Raising a lower bound with T1 and T2 operators, a few at a time: 8 electrons in 6 orbitals of formamidine

Formamidine (CH₄N₂, SMILES NC=N, with its heavy atoms numbered from the left). Bond lengths in Å: C–N3 1.26; N3–H7 1.02. We keep 8 electrons in 6 localized RHF/cc-pVDZ orbitals, and freeze the other 16. Filled in the mean field: 1 = σ(N3–H7), 2 = sp(N3), 3 = p(N1), 4 = π(C–N3). Empty: 5 = πx*(C–N3), 6 = σ*(N3–H7).

Let a_p and b_p remove an up and a down electron from orbital p, and E_pq = a_p†a_q + b_p†b_q. Then H = Σ h_pq E_pq + ½ Σ (pq|rs) (E_pq E_rs − δ_qr E_ps) is defined by these rounded integrals, with h_pq = h_qp and (pq|rs) = (qp|rs) = (rs|pq). Any others are set to zero. That can drop small repulsion integrals, apart from their mean field, which we add to h. With that and the rounding, this H is only a model of the active space. Energies are in millihartree.
h11 = −3851, h22 = −3606, h33 = −2466, h44 = −3341, h55 = −2786, h66 = −2810, h12 = −197, h13 = 1, h16 = −496, h23 = −2, h26 = −66, h34 = 32, h35 = −186, h45 = 434, h56 = −1
(11|11) = 755, (11|22) = 509, (11|33) = 223, (11|44) = 464, (11|55) = 400, (11|66) = 675, (22|22) = 735, (22|33) = 210, (22|44) = 499, (22|55) = 435, (22|66) = 501, (33|33) = 613, (33|44) = 264, (33|55) = 344, (33|66) = 213, (44|44) = 524, (44|55) = 483, (44|66) = 439, (55|55) = 518, (55|66) = 381, (66|66) = 663
(12|12) = 32, (14|14) = 28, (15|15) = 18, (16|16) = 168, (24|24) = 40, (25|25) = 33, (26|26) = 34, (35|35) = 50, (45|45) = 134, (46|46) = 15
(11|12) = 27, (11|16) = 49, (11|26) = 41, (11|34) = −26, (11|35) = 44, (11|45) = −126, (22|12) = 32, (22|16) = 140, (22|34) = −31, (22|35) = 55, (22|45) = −144, (33|35) = −95, (33|45) = 54, (44|16) = 105, (44|35) = 58, (44|45) = −58, (55|16) = 88, (55|35) = 45, (55|45) = 16, (66|12) = 18, (66|16) = 24, (66|26) = 33, (66|34) = −25, (66|35) = 41, (66|45) = −120
(12|16) = 17, (12|26) = 25, (12|45) = −20, (14|15) = −21, (14|25) = −15, (14|46) = 16, (14|56) = −15, (16|35) = 18, (16|45) = −50, (24|25) = −34, (34|45) = 32

E₀ is the lowest energy of this finite-basis H for 8 electrons with total spin 0. ⟨H⟩ is linear in the moments γ_pq = ⟨E_pq⟩ and Γ(pq|rs) = ⟨E_pq E_rs⟩ − δ_qr γ_ps, the spin-free one- and two-electron reduced density matrices (RDMs). As H is real, we can take the state to be real, with γ_pq = γ_qp and Γ(pq|rs) = Γ(rs|pq) = Γ(qp|sr). Minimizing ⟨H⟩ over all values of the moments that meet a chosen set of necessary conditions is a semidefinite program, and gives a lower bound (the variational 2-RDM method, or bootstrap).

Our operators are the excitations E_pq, the triplet excitations M_pq = √6 b_p†a_q, the singlet pairs S_pq = b_q a_p + b_p a_q, the triplet pairs T_pq = √6 a_q a_p, the hole pairs S† and T†, and c_p = √2 a_p and c†. The square roots only clear fractions. Averaging a state over all directions of its spin leaves γ and Γ unchanged, so we always do so, for trial states too. Then γ and Γ determine the averages of our operators' products, through ⟨a_p†a_q⟩ = γ_pq/2, ⟨a_p†b_r†b_s a_q⟩ = [2Γ(pq|rs) + Γ(ps|rq)]/6 and ⟨a_p†a_r†a_s a_q⟩ = [Γ(pq|rs) − Γ(ps|rq)]/6, and the same with a and b exchanged.

The N-representability conditions that we impose are:
- Sum rules, two for the number of electrons and one for the total spin: Σ γ_pp = 8, Σ_r Γ(pq|rr) = 7γ_pq and Σ_r Γ(pr|rq) = −2γ_pq.
- The square O†O has ⟨O†O⟩ ≥ 0 for every real combination O of the operators in a chosen basis, so that their moment matrix ⟨A†B⟩ is positive semidefinite. It has a block for each type of operator, and the constant 1 counts as type E. Complete blocks give the P (S, T), Q (S†, T†) and G (E, M) conditions.

For a cubic operator O, the three-body terms cancel in the anticommutator {O†, O} = O†O + OO†, which we take as its square. So ⟨{O†, O}⟩ ≥ 0 is one more condition on the same moments (Erdahl). Cubic operators in the basis get blocks of their own, with entries ⟨{A†, B}⟩. The blocks Ec and Ma hold the products E_pq c_r (spin 1/2) and M_pq a_r (spin 3/2), and if complete they give the T2 condition. Sc and Ta hold S_pq c_r (spin 1/2) and T_pq a_r (spin 3/2), and give T1. Not all are independent, as S_pq c_r + S_qr c_p + S_rp c_q = 0. As in the T2′ condition, block Ec can also take linear operators L′ and L″, through ⟨(O + L′)†(O + L′) + (O + L″)(O + L″)†⟩ ≥ 0.

This H is small enough to diagonalize, so we do that first. To make a trial state, we take the main kets of the exact lowest state, and optimize and round their amplitudes. This trial state, which we don't normalize, gives an upper bound. In its kets, pq creates the singlet pair a_p†b_q† + a_q†b_p†, and pp creates a_p†b_p†.
ψ = 1000|11 22 33 44⟩ − 155|11 22 33 55⟩ − 89|22 33 44 66⟩ − 38|11 22 44 55⟩ + 28|16 22 33 45⟩ + 26|11 22 33 45⟩ − 24|11 33 44 55⟩ − 19|11 33 44 66⟩ − 18|11 22 34 55⟩ + 16|22 33 55 66⟩ − 11|16 22 35 44⟩ − 9|12 33 44 66⟩ − 9|22 33 44 55⟩ − 8|11 22 33 66⟩ − 4|12 33 44 55⟩ + 4|15 22 33 46⟩ + 4|16 22 44 55⟩ + 3|11 33 55 66⟩ + 3|22 44 55 66⟩ − 2|11 26 33 45⟩ + 2|12 33 55 66⟩ − 2|16 22 33 44⟩ − 2|16 22 33 55⟩ − 2|22 33 45 66⟩ + 2|22 34 55 66⟩ + 2|33 44 55 66⟩ + |11 26 35 44⟩ − |12 33 45 66⟩ − |16 33 44 55⟩
Its energy is U ≈ −15470.262, and its correlation energy, counted from its first ket, is 45. The orbitals hold 1.98, 2.00, 2.00, 1.95, 0.06 and 0.02 electrons, each rounded separately. By the gap we mean U minus the lower bound, and by a gain or loss a rise or fall of the lower bound. We also use E₀ to judge our progress and decide when to stop.

We start with every linear and quadratic operator in the basis. The bound is then −15471.661.

At each step we look for single operators or small groups that would rule out the current minimizer, and shortlist them, mainly by cheap estimates that use ψ. We try each candidate by solving again, and keep the one that raises the bound most per operator. Those that we show or work through are picked afterwards: the winner, and a sample that favours large gains and violations. Choices are made before rounding, and ties or very near ties are broken arbitrarily. Gains, losses and computed bounds follow from the rounded gaps, so a very small gain or loss shows as zero. Moments, matrix entries, weights and other diagnostics are each rounded from unrounded values, so they can disagree in the last digits, or show as zero when small. Numbers are computed in floating point unless they are called proved. Proved bounds are rounded outwards, and the windows between them come from the printed numbers, as do percentages. By the minimizer we mean the optimal moments, taken near their analytic centre if they aren't unique.

The dual solution is a certificate: it writes ⟨H⟩ as the bound plus nonnegative terms, such as weighted squares. A term's slack is its value in ψ, so the slacks add up to the gap and show where the bound, or ψ, falls short. In a tight certificate, an operator's square can therefore have a large weight only if the operator nearly annihilates ψ. A certificate's split into squares isn't unique, so squares that we quote in different places can come from different splits. If a square averages to −v at the minimizer, forcing it up to zero should raise the bound by about kv²/2, where k is its stiffness. A new operator often gains more than that, since it allows other squares too. One extra solve gives the stiffness of every square: 1/k = gᵀ(∇²Φ)⁻¹g, where g is the gradient of that average with respect to the independent moments, and Φ = −μ Σ log det is the interior-point solver's barrier, summed over the blocks and scalar inequalities, at the central path's point with μ = gap/200.

Step 1. The gap is 1.399. We try 12 candidates, and show 7.
Slack in each block or other part of the certificate, leaving out any that rounds to zero: E 0.71, M 0.14, S 0.13, S† 0.26, T† 0.16.
(a) The minimizer has Γ(56|56) = 0.011 (0.005 in ψ; coefficient 0 in ⟨H⟩) and γ66 = 0.0214 (0.0201 in ψ). For A = S66c1, B = S56c4 and C = S55c1,
⟨{A†, A}⟩ = 8 − 4γ11 − 8γ66 + 4Γ(11|66) + 4Γ(66|66) = 0.0026
⟨{A†, B}⟩ = 2Γ(14|65) = 0.004, ⟨{B†, B}⟩ = 4 − 2γ44 − 2γ55 − 2γ66 + Γ(44|55) + Γ(44|66) + 2Γ(55|66) + 2Γ(56|65) = 0.011
⟨{A†, C}⟩ = 4Γ(56|56) = 0.046, ⟨{B†, C}⟩ = 2Γ(14|56) = 0.043, ⟨{C†, C}⟩ = 8 − 4γ11 − 8γ55 + 4Γ(11|55) + 4Γ(55|55) = 0.26
So O = A + 0.3B − 0.2C has ⟨{O†, O}⟩ = −0.0072, against 0.0056 in ψ.
Adding S55c1, S56c4 and S66c1 would give the enlarged matrix the lowest eigenvalue −0.0062, whose eigenvector's square has stiffness 6700, which suggests a gain of 0.13. They gain 0.129, though none of them helps alone.
(b) The minimizer has Γ(55|66) = 0.011 (0.004 in ψ) and Γ(56|56) = 0.011 (0.005 in ψ; coefficient 0 in ⟨H⟩). For A = M51a6, B = M54a5 and C = M61a5,
⟨{A†, A}⟩ = 3γ55 − 2Γ(11|55) + Γ(11|66) − Γ(15|51) − Γ(16|61) − 2Γ(55|66) − Γ(56|65) = −0.001
⟨{A†, B}⟩ = Γ(14|65) − Γ(15|64) = 0, ⟨{B†, B}⟩ = 3γ55 − Γ(44|55) − 2Γ(45|54) − 3Γ(55|55) = 0.00
⟨{A†, C}⟩ = −3Γ(56|56) = −0.034, ⟨{B†, C}⟩ = −2Γ(14|56) − Γ(16|54) = −0.015, ⟨{C†, C}⟩ = 3γ66 + Γ(11|55) − 2Γ(11|66) − Γ(15|51) − Γ(16|61) − 2Γ(55|66) − Γ(56|65) = 0.20
So O = A + 0.3B + 0.2C has ⟨{O†, O}⟩ = −0.0084, against 0.0055 in ψ.
Adding M51a6, M54a5 and M61a5 would give eigenvalue −0.0073 and stiffness 11000, so we expect 0.29. They gain 0.316, and separately they gain 0.008, 0.000 and 0.000.
Gains from other candidates: E14c6, E41c6 and E56c6 → 0.098; M51a6 → 0.008; M51a6 and M61a5 → 0.177; S11c6, S22c6 and S44c6 → 0.179; S55c1 and S66c1 → 0.105.
We keep M51a6, M54a5 and M61a5. The new certificate has M61a5 in the square of M51a6 + 0.62 M54a5 + 0.14 M61a5, with weight 61, and its cross terms with M61a5 supply −22 of the coefficient −30 of Γ(14|56) in ⟨H⟩.

Step 2. The gap is 1.083. We try 31 candidates, and show 7.
Terms with most slack, taking at most one from each block: the square of M51a6 + 0.62 M54a5 + 0.14 M61a5 with weight 61 has 0.22; the square of E16 − 0.62 E45 − 0.31 E33 + 1.14 + … with weight 290 has 0.21.
(a) The minimizer has Γ(55|66) = 0.008 (0.004 in ψ). For A = M51a6, B = M54a5, C = M61a5 and D = M21a5,
⟨{A†, A}⟩ = 3γ55 − 2Γ(11|55) + Γ(11|66) − Γ(15|51) − Γ(16|61) − 2Γ(55|66) − Γ(56|65) = 0.003250
⟨{A†, B}⟩ = Γ(14|65) − Γ(15|64) = 0.000021, ⟨{B†, B}⟩ = 3γ55 − Γ(44|55) − 2Γ(45|54) − 3Γ(55|55) = 0.00250
⟨{A†, C}⟩ = −3Γ(56|56) = −0.02254, ⟨{B†, C}⟩ = −2Γ(14|56) − Γ(16|54) = −0.01085, ⟨{C†, C}⟩ = 3γ66 + Γ(11|55) − 2Γ(11|66) − Γ(15|51) − Γ(16|61) − 2Γ(55|66) − Γ(56|65) = 0.2020
⟨{A†, D}⟩ = −3Γ(25|65) = −0.00163, ⟨{B†, D}⟩ = −Γ(12|54) − 2Γ(14|52) = −0.0010, ⟨{C†, D}⟩ = 3γ26 − 2Γ(11|26) − Γ(12|61) − Γ(25|56) − 2Γ(26|55) = −0.0015, ⟨{D†, D}⟩ = 3γ22 − 2Γ(11|22) + Γ(11|55) − Γ(12|21) − Γ(15|51) − 2Γ(22|55) − Γ(25|52) = 0.051
So O = A + 0.6B + 0.15C + 0.05D has ⟨{O†, O}⟩ = −0.00011, against 0.0038 in ψ.
Adding M21a5 would give eigenvalue −0.000086 and stiffness 270000, so we expect 0.001. It gains 0.002.
(b) The minimizer has Γ(44|66) = 0.0382 (0.0362 in ψ) and Γ(14|14) = 0.008 (0.004 in ψ; coefficient 28 in ⟨H⟩, counting every term with this moment). For A = M41a6 and B = M14a6,
⟨{A†, A}⟩ = 3γ44 − 2Γ(11|44) + Γ(11|66) − Γ(14|41) − Γ(16|61) − 2Γ(44|66) − Γ(46|64) = −0.0002
⟨{A†, B}⟩ = −3Γ(14|14) = −0.024, ⟨{B†, B}⟩ = 3γ11 − 2Γ(11|44) − 2Γ(11|66) − Γ(14|41) − Γ(16|61) + Γ(44|66) − Γ(46|64) = 0.19
So O = A + 0.1B has ⟨{O†, O}⟩ = −0.0031, against 0.00050 in ψ.
Adding M14a6 and M41a6 would give eigenvalue −0.0036 and stiffness 11000, so we expect 0.071. They gain 0.106, and separately they gain 0.010 and 0.015.
Gains from other candidates: E14c6, E41c6 and E46c1 → 0.027; M15a6 → 0.045; M33a4 → 0.040; M52a6 → 0.046; M64a6 → 0.000.
We keep M14a6 and M41a6.

Step 3. The gap is 0.977. We try 31 candidates, and show 8.
Slack by part: E 0.37, M 0.12, S 0.05, S† 0.13, T† 0.09, Ma 0.22.
(a) The minimizer has Γ(44|66) = 0.0372 (0.0362 in ψ). For A = M41a6, B = M64a6 and C = M14a6,
⟨{A†, A}⟩ = 3γ44 − 2Γ(11|44) + Γ(11|66) − Γ(14|41) − Γ(16|61) − 2Γ(44|66) − Γ(46|64) = 0.00164
⟨{A†, B}⟩ = −3Γ(14|64) = 0.0026, ⟨{B†, B}⟩ = 3γ66 − Γ(44|66) − 2Γ(46|64) − 3Γ(66|66) = 0.014
⟨{A†, C}⟩ = −3Γ(14|14) = −0.0176, ⟨{B†, C}⟩ = 3γ16 − Γ(14|46) − 2Γ(16|44) − 3Γ(16|66) = 0.004, ⟨{C†, C}⟩ = 3γ11 − 2Γ(11|44) − 2Γ(11|66) − Γ(14|41) − Γ(16|61) + Γ(44|66) − Γ(46|64) = 0.193
So O = A − 0.2B + 0.1C has ⟨{O†, O}⟩ = −0.00059, against 0.00073 in ψ.
Adding M64a6 would give eigenvalue −0.0016 and stiffness 2700, so we expect 0.003. It gains 0.010.
(b) The minimizer has Γ(14|56) = 0.020 (0.016 in ψ; coefficient −30 in ⟨H⟩). For A = M44a5, B = M11a4, C = M14a6 and D = M43a5,
⟨{A†, A}⟩ = 3γ44 − 3Γ(44|44) − Γ(44|55) − 2Γ(45|54) = 0.0017
⟨{A†, B}⟩ = Γ(11|45) + 2Γ(14|51) = 0.0025, ⟨{B†, B}⟩ = 3γ11 − 3Γ(11|11) − Γ(11|44) − 2Γ(14|41) = 0.009
⟨{A†, C}⟩ = −2Γ(14|56) − Γ(16|54) = −0.0129, ⟨{B†, C}⟩ = 3Γ(11|16) + Γ(14|46) − Γ(16|44) = 0.001, ⟨{C†, C}⟩ = 3γ11 − 2Γ(11|44) − 2Γ(11|66) − Γ(14|41) − Γ(16|61) + Γ(44|66) − Γ(46|64) = 0.19
⟨{A†, D}⟩ = −3Γ(34|44) + Γ(34|55) − Γ(35|54) = 0.0186, ⟨{B†, D}⟩ = 0, ⟨{C†, D}⟩ = 0, ⟨{D†, D}⟩ = 3γ44 − 2Γ(33|44) + Γ(33|55) − Γ(34|43) − Γ(35|53) − 2Γ(44|55) − Γ(45|54) = 0.14
So O = A − 0.2B + 0.1C − 0.1D has ⟨{O†, O}⟩ = −0.0020, against 0.0012 in ψ.
Adding M11a4, M43a5 and M44a5 would give eigenvalue −0.0036 and stiffness 7400, so we expect 0.048. They gain 0.136, and separately they gain 0.012, 0.000 and 0.028.
Gains from other candidates: M11a4, M11a5 and M44a5 → 0.064; M11a4 and M44a5 → 0.050; M33a4 → 0.036; M41a2 → 0.009; M44a5 → 0.028; M52a6 → 0.040.
We keep M11a4, M43a5 and M44a5. The new certificate has M43a5 in the square of M44a5 + 0.51 M41a6 − 0.43 M51a6 − 0.12 M43a5 + …, with weight 65.

Step 4. The gap is 0.841. We try 30 candidates, and show 10.
(a) The minimizer has Γ(55|66) = 0.008 (0.004 in ψ). For A = M51a6, B = M64a6 and C = M61a5,
⟨{A†, A}⟩ = 3γ55 − 2Γ(11|55) + Γ(11|66) − Γ(15|51) − Γ(16|61) − 2Γ(55|66) − Γ(56|65) = 0.00213
⟨{A†, B}⟩ = −2Γ(14|65) − Γ(15|64) = −0.00294, ⟨{B†, B}⟩ = 3γ66 − Γ(44|66) − 2Γ(46|64) − 3Γ(66|66) = 0.0121
⟨{A†, C}⟩ = −3Γ(56|56) = −0.01880, ⟨{B†, C}⟩ = Γ(14|56) − Γ(16|54) = 0.0443, ⟨{C†, C}⟩ = 3γ66 + Γ(11|55) − 2Γ(11|66) − Γ(15|51) − Γ(16|61) − 2Γ(55|66) − Γ(56|65) = 0.2000
So O = A − 0.5B + 0.2C has ⟨{O†, O}⟩ = −0.00029, against 0.0030 in ψ.
Adding M64a6 would give eigenvalue −0.00044 and stiffness 51000, so we expect 0.005. It gains 0.018.
(b) The minimizer has Γ(55|66) = 0.008 (0.004 in ψ). For A = M51a6, B = M11a4, C = M61a5 and D = M52a6,
⟨{A†, A}⟩ = 3γ55 − 2Γ(11|55) + Γ(11|66) − Γ(15|51) − Γ(16|61) − 2Γ(55|66) − Γ(56|65) = 0.00213
⟨{A†, B}⟩ = −Γ(14|65) − 2Γ(15|64) = −0.00276, ⟨{B†, B}⟩ = 3γ11 − 3Γ(11|11) − Γ(11|44) − 2Γ(14|41) = 0.0094
⟨{A†, C}⟩ = −3Γ(56|56) = −0.0188, ⟨{B†, C}⟩ = −Γ(14|56) − 2Γ(16|54) = 0.0382, ⟨{C†, C}⟩ = 3γ66 + Γ(11|55) − 2Γ(11|66) − Γ(15|51) − Γ(16|61) − 2Γ(55|66) − Γ(56|65) = 0.200
⟨{A†, D}⟩ = −2Γ(12|55) + Γ(12|66) − Γ(15|52) − Γ(16|62) = 0.0058, ⟨{B†, D}⟩ = 0, ⟨{C†, D}⟩ = 0, ⟨{D†, D}⟩ = 3γ55 − 2Γ(22|55) + Γ(22|66) − Γ(25|52) − Γ(26|62) − 2Γ(55|66) − Γ(56|65) = 0.049
So O = A − 0.3B + 0.15C − 0.1D has ⟨{O†, O}⟩ = −0.00062, against 0.0022 in ψ.
Adding M52a6 would give eigenvalue −0.00077 and stiffness 32000, so we expect 0.009. It gains 0.026.
Gains from other candidates: M11a3 → 0.002; M11a5 → 0.012; M15a6 → 0.013; M21a4 → 0.003; M31a2 → 0.006; M31a6 → 0.001; M33a5 → 0.009; M53a5 → 0.011.
We keep M52a6, which takes two electrons from sp(N3) and σ*(N3–H7) and puts one into πx*(C–N3). Since M52a6 takes an electron from the nearly empty σ*(N3–H7), and its adjoint puts an electron into the nearly full sp(N3), both nearly annihilate ψ, and its square averages to only 0.054 there. The new certificate has M52a6 in the square of M44a5 − 0.77 M51a6 + 0.52 M41a6 + 0.09 M52a6 + …, with weight 51, and its cross terms with M52a6 supply −10 of the coefficient −40 of Γ(12|54) in ⟨H⟩.

Step 5. The gap is 0.815. We try 42 candidates, and show 10.
add | lowest eigenvector of the enlarged matrix | eigenvalue −v | eigenvector's square in ψ | k | kv²/2 | gain
M11a5 | 0.6 M44a5 + 0.6 M41a6 − 0.4 M11a5 − 0.3 M54a5 + … | −0.00058 | 0.0010 | 9100 | 0.002 | 0.010
M15a6 | 0.8 M51a6 − 0.5 M11a4 − 0.2 M41a6 − 0.015 M15a6 + … | −0.00095 | 0.0018 | 14000 | 0.006 | 0.019
M21a4 | 0.7 M51a6 + 0.6 M41a6 − 0.1 M11a4 − 0.1 M21a4 + … | −0.00019 | 0.0014 | 84000 | 0.002 | 0.005
M25a6 | 0.9 M51a6 − 0.2 M44a5 − 0.1 M11a4 + 0.008 M25a6 + … | −0.00036 | 0.0017 | 120000 | 0.008 | 0.020
M33a4 | 0.6 M54a5 − 0.5 M33a4 − 0.4 M44a5 + 0.3 M41a6 + … | −0.00028 | 0.00043 | 76000 | 0.003 | 0.019
M33a5 | 0.7 M33a5 + 0.6 M44a5 − 0.3 M11a4 − 0.2 M54a5 + … | −0.00027 | 0.00028 | 100000 | 0.004 | 0.009
M41a5, M44a6, M61a6 | 0.8 M61a6 − 0.5 M44a6 + 0.1 M41a5 − 0.04 M44a5 + … | −0.00043 | 0.0012 | 13000 | 0.001 | 0.002
M53a4 | 0.6 M54a5 + 0.5 M11a4 + 0.4 M41a6 + 0.06 M53a4 + … | −0.00022 | 0.0011 | 15000 | <0.001 | 0.003
M53a5 | 0.7 M54a5 − 0.4 M44a5 + 0.4 M11a4 − 0.3 M53a5 + … | −0.00034 | 0.00059 | 21000 | 0.001 | 0.009
M65a6 | 0.6 M44a5 + 0.5 M41a6 − 0.5 M65a6 + 0.2 M51a6 + … | −0.00058 | 0.00084 | 7600 | 0.001 | 0.005
We keep M25a6, which takes two electrons from πx*(C–N3) and σ*(N3–H7) and puts one into sp(N3).

Step 6. The gap is 0.795. We try 44 candidates, and show 6.
add | eigenvector | −v | in ψ | k | kv²/2 | gain
M11a6, M41a4, M55a6 | M11a6 − 0.2 M55a6 − 0.2 M41a4 + … | −0.0011 | 0.0011 | 13000 | 0.008 | 0.013
M12a4 | 0.7 M44a5 − 0.5 M51a6 + 0.4 M41a6 − 0.06 M12a4 + … | −0.00015 | 0.00087 | 120000 | 0.001 | 0.007
M12a4, M21a4 | 0.6 M21a4 − 0.5 M41a6 − 0.5 M44a5 + 0.2 M51a6 + … | −0.0011 | 0.0020 | 6200 | 0.004 | 0.018
M15a6 | 0.8 M51a6 − 0.5 M11a4 − 0.2 M41a6 − 0.015 M15a6 + … | −0.00090 | 0.0017 | 13000 | 0.005 | 0.019
M64a6 | 0.6 M51a6 − 0.5 M64a6 − 0.5 M44a5 + 0.3 M11a4 + … | −0.00041 | 0.00095 | 79000 | 0.007 | 0.021
M65a6 | 0.6 M44a5 − 0.5 M65a6 + 0.5 M41a6 + 0.2 M14a6 + … | −0.00057 | 0.00083 | 9200 | 0.001 | 0.004
We keep M64a6, which takes two electrons from π(C–N3) and σ*(N3–H7) and puts one into σ*(N3–H7).

Step 7. The gap is 0.774. We try 43 candidates, and show 8.
Terms with most slack: the square of E16 − 0.55 E45 − 0.25 E33 + 0.89 + … with weight 328 has 0.19; the square of M51a6 − 0.96 M44a5 + 0.48 M11a4 − 0.43 M64a6 + … with weight 53 has 0.12.
(a) The minimizer has Γ(55|66) = 0.008 (0.004 in ψ) and Γ(55|55) = 0.0534 (0.0522 in ψ). For A = M55a6, B = M41a5 and C = M54a6,
⟨{A†, A}⟩ = 3γ55 − 3Γ(55|55) − Γ(55|66) − 2Γ(56|65) = 0.0109
⟨{A†, B}⟩ = Γ(14|56) + 2Γ(16|54) = −0.0381, ⟨{B†, B}⟩ = 3γ44 − 2Γ(11|44) + Γ(11|55) − Γ(14|41) − Γ(15|51) − 2Γ(44|55) − Γ(45|54) = 0.191
⟨{A†, C}⟩ = −3Γ(45|55) + Γ(45|66) − Γ(46|65) = 0.0307, ⟨{B†, C}⟩ = 0, ⟨{C†, C}⟩ = 3γ55 − 2Γ(44|55) + Γ(44|66) − Γ(45|54) − Γ(46|64) − 2Γ(55|66) − Γ(56|65) = 0.189
So O = A + 0.2B − 0.2C has ⟨{O†, O}⟩ = −0.0014, against 0.0033 in ψ.
Adding M41a5, M54a6 and M55a6 would give eigenvalue −0.0016 and stiffness 7500, so we expect 0.010. They gain 0.009, though none of them helps alone.
(b) The minimizer has Γ(55|66) = 0.008 (0.004 in ψ). For A = M51a6, B = M64a6, C = M61a5 and D = M15a6,
⟨{A†, A}⟩ = 3γ55 − 2Γ(11|55) + Γ(11|66) − Γ(15|51) − Γ(16|61) − 2Γ(55|66) − Γ(56|65) = 0.00254
⟨{A†, B}⟩ = −2Γ(14|65) − Γ(15|64) = −0.00321, ⟨{B†, B}⟩ = 3γ66 − Γ(44|66) − 2Γ(46|64) − 3Γ(66|66) = 0.01220
⟨{A†, C}⟩ = −3Γ(56|56) = −0.01776, ⟨{B†, C}⟩ = Γ(14|56) − Γ(16|54) = 0.0441, ⟨{C†, C}⟩ = 3γ66 + Γ(11|55) − 2Γ(11|66) − Γ(15|51) − Γ(16|61) − 2Γ(55|66) − Γ(56|65) = 0.2008
⟨{A†, D}⟩ = −3Γ(15|15) = 0.0909, ⟨{B†, D}⟩ = −Γ(15|46) − 2Γ(16|45) = −0.1740, ⟨{C†, D}⟩ = 3Γ(16|16) = −0.531, ⟨{D†, D}⟩ = 3γ11 − 2Γ(11|55) − 2Γ(11|66) − Γ(15|51) − Γ(16|61) + Γ(55|66) − Γ(56|65) = 5.77
So O = A − 0.6B + 0.18C − 0.02D has ⟨{O†, O}⟩ = −0.00031, against 0.0032 in ψ.
Adding M15a6 would give eigenvalue −0.0012 and stiffness 14000, so we expect 0.010. It gains 0.022.
Gains from other candidates: M12a4 → 0.003; M21a4 → 0.006; M21a5 → 0.007; M22a5 → 0.001; M42a6 → 0.001; M65a6 → 0.005.
We keep M15a6, which takes two electrons from πx*(C–N3) and σ*(N3–H7) and puts one into σ(N3–H7).

At step 4 we also tried adding many operators at once and pruning them, but got no better small group. With 12 operators added, the bound is −15471.014 and the gap is 0.752. We stop here, after trying two more steps and undoing them, because they gain little per operator. The first one's best candidate, S11c2, S22c1, S55c1 and S66c1, found by adding many operators at once and pruning them, would gain 0.036, which is only 0.0090 per operator.

To judge what completing one block would gain, we can add up kv²/2 over the negative eigenvectors that it would have at the last minimizer:
block | lowest eigenvalue | Σ kv²/2 | gain
Ec | −0.0057 | 1.2 | 0.694
Ma | −0.0057 | 0.32 | 0.443
Sc | −0.0056 | 0.16 | 0.196
Ta | 0.0002 | 0 | 0.000
Completing every cubic block would leave a gap of 0.057.

To see which of the first 6 choices still matter, we take each out of the final basis in turn:
operators | gain when added | loss if removed now
M51a6, M54a5, M61a5 | 0.316 | 0.252
M14a6, M41a6 | 0.106 | 0.088
M11a4, M43a5, M44a5 | 0.136 | 0.131
M52a6 | 0.026 | 0.048
M25a6 | 0.020 | 0.028
M64a6 | 0.021 | 0.024

Call an orbital full if it holds over 1.5 electrons in ψ, empty if under 0.5, and otherwise half-full. This is what the bound loses when a whole class of operators is taken out of the basis, leaving aside the constant and any linear operators:
block | takes electrons from | puts them into | operators | loss
Ma | full, full | full | 1 | 0.033
Ma | empty, full | full | 4 | 0.186
Ma | empty, empty | full | 2 | 0.048
Ma | empty, full | empty | 5 | 0.310

A cheaper search takes the candidate with the highest score per operator at each step, without trying the others. Let −v be the lowest eigenvalue that the candidate's block would have at the minimizer, and s the average in ψ of that eigenvector's square. To offset the factors √6, we divide the violations in blocks Ma and Ta by 1.5 before comparing them. From the same start, each score picks up to 12 operators, and stops sooner if it finds no candidate that fits. These are its picks, and the gap after each:
By the violation v: S55c1 and S66c1 → 1.294; S22c1 → 1.106; S46c5 → 1.090; S56c4 → 1.025; S45c1 → 1.017; S26c1 → 1.001; S12c6 → 0.988; E41c6, E51c6 and E56c6 → 0.964; S36c5 → 0.948.
By the relative violation v/(v + s): M21a2 → 1.399; M62a6 → 1.398; M61a6 → 1.398; M54a6 → 1.382; M44a6 → 1.334; M51a5 → 1.285; M11a6 → 1.262; M21a6 → 1.239; M12a6 → 1.163; M61a2 → 1.115; M14a5 → 1.100; M41a5 → 1.052.
By their product v²/(v + s): S11c6, S22c6 and S44c6 → 1.220; S12c6, S26c1, S45c6 and S66c1 → 1.171; S55c1 → 1.159; S22c1 → 1.030; S46c5 → 0.964; S45c1 → 0.957; S11c2 → 0.917.
By the estimate kv²/2, capped at gap × v/(v + s): M51a6 and M61a5 → 1.222; M54a5 → 1.083; M14a6 and M41a6 → 0.977; M52a6 → 0.937; M33a4 → 0.904; M44a5 → 0.890; M43a5 → 0.821; M11a4 → 0.796; M15a6 → 0.776; M25a6 → 0.758.
The search above left 0.752 after 12 operators.

The sum-of-squares certificate for the conditions that we chose, rounded to rational numbers and verified in exact arithmetic, proves E₀ ≥ −15471.015. These are some of its main squares:
weight | operator | slack
518 | E16 − 0.22 E33 + 0.09 E61 + 0.69 + … | 0.17
215 | E45 + 0.16 E54 + 0.15 E34 − 0.36 + … | 0.16
159 | M66 + 0.97 M11 + 0.85 M55 + 0.78 M33 + … | 0.02
92 | S11† + 0.31 S12† + 0.17 S26† + 0.16 S44† + … | 0.02
65 | S44† − 0.39 S45† + 0.18 S34† + 0.14 S55† + … | 0.03
70 | M44a5 − 0.78 M51a6 − 0.37 M11a4 + 0.26 M64a6 + … | 0.10
The sum M11 + M66 is √6 times the spin-lowering operator of σ(N3–H7) and σ*(N3–H7) together, whose spins largely cancel: its square averages to 0.0010 in ψ, against 0.010 for M66 alone.
To see why S44† and S55† go together, note that S44†|11 22 33 55⟩ = S55†|11 22 33 44⟩. These kets have amplitudes −155 and 1000 in ψ, so they cancel in S44† + 0.15 S55†. Its square averages to 0.00042 in ψ, against 0.094 for S44† alone.
Since M51a6 takes an electron from the nearly empty σ*(N3–H7), and its adjoint puts an electron into the nearly full σ(N3–H7), both nearly annihilate ψ, and its square averages to only 0.0035 there.

With the trial state, we have proved −15471.015 ≤ E₀ ≤ −15470.262, a window of 0.753, or 1.7% of ψ's correlation energy. Our earlier diagonalization gave E₀ ≈ −15470.289, so the lower bound is off by 0.726 and the upper by 0.027.